Local energies of the spin-1 XXZ bond-alternating chain with single-ion anisotropy

Each cell n ∈ ℤ has spins aₙ and bₙ of length 1 (ħ = 1), and

H = Σₙ [aˣₙbˣₙ + aʸₙbʸₙ + 1.5 aᶻₙbᶻₙ + 0.25 [bˣₙaˣₙ₊₁ + bʸₙaʸₙ₊₁ + (aᶻₙ)² + (bᶻₙ)²] + 0.375 bᶻₙaᶻₙ₊₁].

Bound the ground-state energy per cell, e, by Barta's inequality with Jastrow functions.

Bounds are rounded outwards (lower ones down, upper ones and ⟨H⟩ up), but values after ≈ are rounded to the nearest. Gaps come from the printed bounds.

Turning every aₙ by π about z leaves no positive off-diagonal element. The ground state is then nonnegative, so for any ψ > 0, e is an average of the local energy Hψ/ψ per cell over configurations, and at least its minimum. For spins of length s and z component m, put ψ = φ Π √binomial(2s, s + m). A step from m to m ± 1 then contributes s ∓ m in place of a square root. A pattern lists the sites in the order a₁, b₁, a₂, … and repeats. In patterns, +, 0 and − are m = 1, 0 and −1.

For φ = 1 the local energy is 2.375 on ++, −1 on +0, −3.875 on +−, −1.25 on 00, −2.4375 on +0+− and −2.625 on +−−+, and a search of all patterns finds nothing lower than −3.875.

For φ = Πₙ u^((aᶻₙ)² + (bᶻₙ)²), lowering aᶻₙ and raising bᶻₙ multiplies φ by u^(−2aᶻₙ + 2bᶻₙ + 2); lowering bᶻₙ and raising aᶻₙ₊₁, by u^(−2bᶻₙ + 2aᶻₙ₊₁ + 2) (with the values before the move).

pattern | local energy | at u = 7/5
++ | 2.375 | 2.3750
+0 | −1 | −1.0000
+− | −1.375 − 2.5u⁻² | −2.6505
00 | −1.25u² | −2.4500
+−00 | −0.75 − u⁻² − 0.5u² | −2.2402

Each piece of the local energy depends on at most two consecutive spins, so a configuration is a path through overlapping words, and the lowest is a cycle. The table shows a few, including the lowest from a search of them all, the pattern +−, so e ≥ −1039/392 ≈ −2.6505.

For φ = Πₙ u^((aᶻₙ)² + (bᶻₙ)²) v^(aᶻₙbᶻₙ) w^(bᶻₙaᶻₙ₊₁), lowering aᶻₙ and raising bᶻₙ multiplies φ by u^(−2aᶻₙ + 2bᶻₙ + 2) v^(aᶻₙ − bᶻₙ − 1) w^(−bᶻₙ₋₁ + aᶻₙ₊₁); lowering bᶻₙ and raising aᶻₙ₊₁, by u^(−2bᶻₙ + 2aᶻₙ₊₁ + 2) v^(−aᶻₙ + bᶻₙ₊₁) w^(bᶻₙ − aᶻₙ₊₁ − 1).

pattern | local energy | at u = 7/8, v = 2/5, w = 5/6
++ | 2.375 | 2.3750
+0 | 0.25 − w − 0.25v | −0.6833
+− | −1.375 − 2u⁻²vw² − 0.5u⁻²v²w | −2.1877
00 | −u²v⁻¹ − 0.25u²w⁻¹ | −2.1438
++−− | 1.625 − 0.5u⁻²v⁻²w | −1.7764
+−00 | −0.5 − u⁻²v − 0.25(v + u²v⁻¹w⁻² + u²v⁻¹w²) | −2.1438
+−−+ | −0.625 − 2u⁻²vw⁻² | −2.1297

With words of four spins, the search finds no cycle below the pattern +−, so e ≥ −5513/2520 ≈ −2.1877.

A matrix-product state of bond dimension 32 gives e ≤ −2.057. Each row below optimizes one factor for every product of z components of its type and of even degree. Distances count places in the order above. The factors printed above were simplified, so a row of the same type can do better. A gap is the distance to −2.057 as a fraction of that bound's depth below the infinite-temperature energy of 1/3.

products | factors | e ≥ | gap | some lowest patterns | ⟨H⟩ in ψ | time
one site | 2 | −2.585 | 22% | 00, −+ | −0.761 | 0.01 s
pairs, distance ≤ 1 | 4 | −2.157 | 4.2% | 00, −+, ++−− | −1.753 | 0.03 s
pairs, distance ≤ 2 | 6 | −2.157 | 4.2% | 00, −+, ++−− | −1.426 | 0.01 s
pairs, distance ≤ 3 | 8 | −2.129 | 3.0% | ++−−, +−−+, ++−+−− | −1.808 | 0.1 s
degree ≤ 4, distance ≤ 1 | 6 | −2.115 | 2.4% | +−, 00, +0−0 | −1.808 | 0.02 s
degree ≤ 4, distance ≤ 2 | 16 | −2.111 | 2.3% | +−, 00, ++−− | −1.816 | 0.03 s

So local energies and that state give −2.111 ≤ e ≤ −2.057. The lower bound comes from the optimized factors of the row “degree ≤ 4, distance ≤ 2”, by a separate certificate that is not printed. For comparison, locally translation-invariant density matrices on six spins give e ≥ −2.069 (1 s), a gap of 0.012, which is 4.5 times narrower than the 0.054 of local energies. Altogether, with those density matrices, −2.069 ≤ e ≤ −2.057.